Weighted clusters for the spin-1/2 Heisenberg model in a field on the simplex-decorated martini lattice, J = (1, 1, 1, 1, 1), h = 0.4

Spins 1/2 sit on the infinite martini lattice with every site replaced by a fully connected group of sites, one for each of its bonds. Its 2D cell has twelve sites (A1 to A3, B1 to B6, C1 to C3), and C2(0,−1) is C2 shifted by (0,−1) cells. Each cell's 18 bonds form five symmetry classes:
class 1, J₁ = 1: A1–B1, A1–B3, A2–B2, A2–B4, A3–B5, A3–B6 (making three-site paths)
class 2, J₂ = 1: B1–B3, B2–B4, B5–B6 (making dimers)
class 3, J₃ = 1: C1–C2, C1–C3, C2–C3 (making triangles)
class 4, J₄ = 1: B1–B2, B3–B5, B4–B6 (making dimers)
class 5, J₅ = 1: A1–C2(0,−1), A2–C1, A3–C3(−1,0) (making dimers)
H = Σ J Sᵢ·Sⱼ − h Σ Sᶻᵢ counts each bond once, with h = 0.4 and ħ = 1. Bound the ground-state energy per site, e.

Bounds are rounded outwards (lower ones down, upper ones up). Gaps and percentages come from the printed numbers.

Let c₁, c₂, c₃, c₄, c₅ be the means of ⟨S·S⟩ over each class and m(A), m(B), m(C) those of ⟨Sᶻ⟩ over each letter's sites. Then e = 0.5 c₁ + 0.25 c₂ + 0.25 c₃ + 0.25 c₄ + 0.25 c₅ − 0.1 m(A) − 0.2 m(B) − 0.1 m(C). Let each bond take the field (2/15)|J| from an A site, (2/15)|J| from a B site and (2/15)|J| from a C site. One bond splits by its total Sᶻ, with levels −0.75, 0.25, 7/60, 23/60. Term by term, e ≥ −(3/2) × 0.75 = −1.1250.

Any state bounds e from above. These repeat a unit along the given cell vectors, perhaps with commuting or disjoint gates on top, so that interval arithmetic can evaluate them on the infinite lattice.
optimized unit | repeated by | e ≤
24 unentangled spins | (1,0) (1,−2) | −0.2637
twelve spins with 18 commuting gates exp(−iθSᶻSᶻ), one a bond, in local axes | (1,0) (0,1) | −0.4070
one 12-site cluster | (1,0) (0,1) | −0.4306
one 12-site cluster joined by two 4-site gates | (1,0) (0,1) | −0.4548

For Anderson's cluster bound, spread one cell's total couplings, 6 for c₁, 3 for c₂, 3 for c₃, 3 for c₄, 3 for c₅, −1.2 for m(A), −2.4 for m(B) and −1.2 for m(C), over the matching terms in a cluster, to make an operator W. Averaged over its symmetry copies, ⟨W⟩ = 12e in the ground state, so e ≥ λ/12 for its lowest eigenvalue λ. The weights can be tuned, and other terms added with weights that cancel over equivalent places, since neither changes that average. These are five of 38 clusters tried with tuned weights, each the best trade-off of bound and simplicity in its size range, except IV, picked as a weaker contrast:
I, A1 with its three neighbours and four further sites: A1, C2(0,−1), B1, B3, C1(0,−1), C3(0,−1), B2, B5
II, B1 with its three neighbours and six further sites: B1, B3, A1, B2, B4, A2, B5, C2(0,−1), C3(0,−1), C1(0,−1)
III, A1 with its three neighbours and eight further sites: A1, C2(0,−1), B1, B3, C1(0,−1), C3(0,−1), B2, B5, B4, B6, A2, A3
IV, a class-3 bond with two of its three neighbours and eight further sites: C1, C2, A2, A1(0,1), B4, B3(0,1), B2, B1(0,1), B6, B5(0,1), B1, B2(0,1)
V, A1 with its three neighbours and ten further sites: A1, C2(0,−1), B1, B3, C1(0,−1), C3(0,−1), B2, B5, B4, B6, A2, A3, A2(0,−1), A3(1,−1)

The table has certified lower bounds on e, with the number of free weights in brackets. The gap is from a row's best bound to the best trial state's energy, relative to that energy's magnitude, 0.4548.
cluster | sites | bonds by class | equal weights | tuned weights | added pair terms | added three-site terms | gap | seconds
I | 8 | 2+1+3+2+1 | −0.5295 | −0.4938 (3) | −0.4928 (5) | −0.4928 (6) | 8.4% | 0.6
II | 10 | 4+2+3+2+1 | −0.5575 | −0.4842 (14) | −0.4833 (58) | not run | 6.3% | 3
III | 12 | 6+3+3+3+1 | −0.5422 | −0.4805 (9) | −0.4802 (35) | −0.4789 (147) | 5.3% | 46
IV | 12 | 4+2+1+4+2 | −0.5607 | −0.5467 (5) | −0.5467 (17) | −0.5467 (53) | 20% | 2
V | 14 | 6+3+3+3+3 | −0.5024 | −0.4771 (11) | −0.4755 (45) | not run | 4.6% | 23
On V, tuned weights close 53% of the gap from −0.5024 and added pair terms 3.4%. The 10 sites of II beat the 12 of IV by 0.0634.

Number the sites of III from 1 to 12. Each row's terms share its weight evenly.
for | terms | equal weight | mean in a ground state of that W | tuned weight
c₁ | 1–3, 1–4 | 2 | −0.074 | 4.384
c₁ | 7–11, 8–12 | 2 | −0.252 | 1.009
c₁ | 9–11, 10–12 | 2 | −0.118 | 0.607
c₂ | 3–4 | 1 | −0.230 | 1.791
c₂ | 7–9, 8–10 | 2 | −0.196 | 1.209
c₃ | 2–5, 2–6 | 2 | 0.000 | 2.507
c₃ | 5–6 | 1 | −0.750 | 0.493
c₄ | 3–7, 4–8 | 2 | −0.545 | 2.666
c₄ | 9–10 | 1 | −0.565 | 0.334
c₅ | 1–2 | 3 | −0.730 | 3
m(A) | 1 | −0.4 | −0.048 | −1.135
m(A) | 11, 12 | −0.8 | 0.391 | −0.065
m(B) | 3, 4 | −0.8 | 0.141 | −1.102
m(B) | 7, 8 | −0.8 | −0.072 | −0.875
m(B) | 9, 10 | −0.8 | 0.036 | −0.423
m(C) | 2 | −0.4 | 0.055 | −1.093
m(C) | 5, 6 | −0.8 | 0.000 | −0.107
Equal weights let c₃ be −0.750 on 5–6 but 0.000 on the equivalent 2–5. Tuning gives these two terms the weights 0.49 and 1.3, and both means become −0.195 in a mixture of the tuned W's lowest states. For total Sᶻ = −2, −1, 0, 1, 2, W's lowest levels are −5.3731, −5.6902, −5.7655, −5.7654, −5.6697, and no other sector goes below the least of them. With these rounded weights, interval Cholesky factorization proves W ≥ −5.7655, so e ≥ −0.4805.

The best lower bound is the table's entry for V with added pair terms, whose certificate isn't printed. So −0.4755 ≤ e ≤ −0.4548, which is 0.1911 to 0.2118 below the unentangled state's −0.2637. Diagonalizing 12 sites with periods (1,0) (0,1) gives an uncertified −0.4751.
uncertified mean | optimum of cluster V | best trial state | difference × coefficient in e
c₁ | −0.1952 | −0.1535 | 0.0209
c₂ | −0.1643 | −0.2132 | −0.0122
c₃ | −0.1833 | −0.1343 | 0.0123
c₄ | −0.5668 | −0.5695 | −0.0007
c₅ | −0.5562 | −0.5585 | −0.0006
m(A) | 0.0406 | 0.0492 | −0.0009
m(B) | 0.0172 | 0.0104 | 0.0014
m(C) | 0.0272 | 0.0222 | 0.0005
The last column adds up to 0.0207, which is cluster V's gap.

Retuning cluster III, without added terms, at other values of h gives these bounds, beside some of its uncertified means:
h | e ≥ | m(A) | m(B) | m(C)
0 | −0.4759 | 0.00 | 0.00 | 0.00
0.2 | −0.4767 | 0.01 | 0.01 | 0.01
0.6 | −0.4886 | 0.07 | 0.04 | 0.07
0.8 | −0.5022 | 0.07 | 0.08 | 0.10
1.2 | −0.5518 | 0.14 | 0.18 | 0.18
Used as a trial state at another h, the original ground state has energy e + (−0.25 m(A) − 0.5 m(B) − 0.25 m(C))(h − 0.4), which can't be below that row's bound. Since e ≤ −0.4548, h = 0.8 gives 0.25 m(A) + 0.5 m(B) + 0.25 m(C) ≤ (−0.5022 + 0.4548)/(−0.4) ≤ 0.119 and h = 0 gives 0.25 m(A) + 0.5 m(B) + 0.25 m(C) ≥ (−0.4759 + 0.4548)/0.4 ≥ −0.053.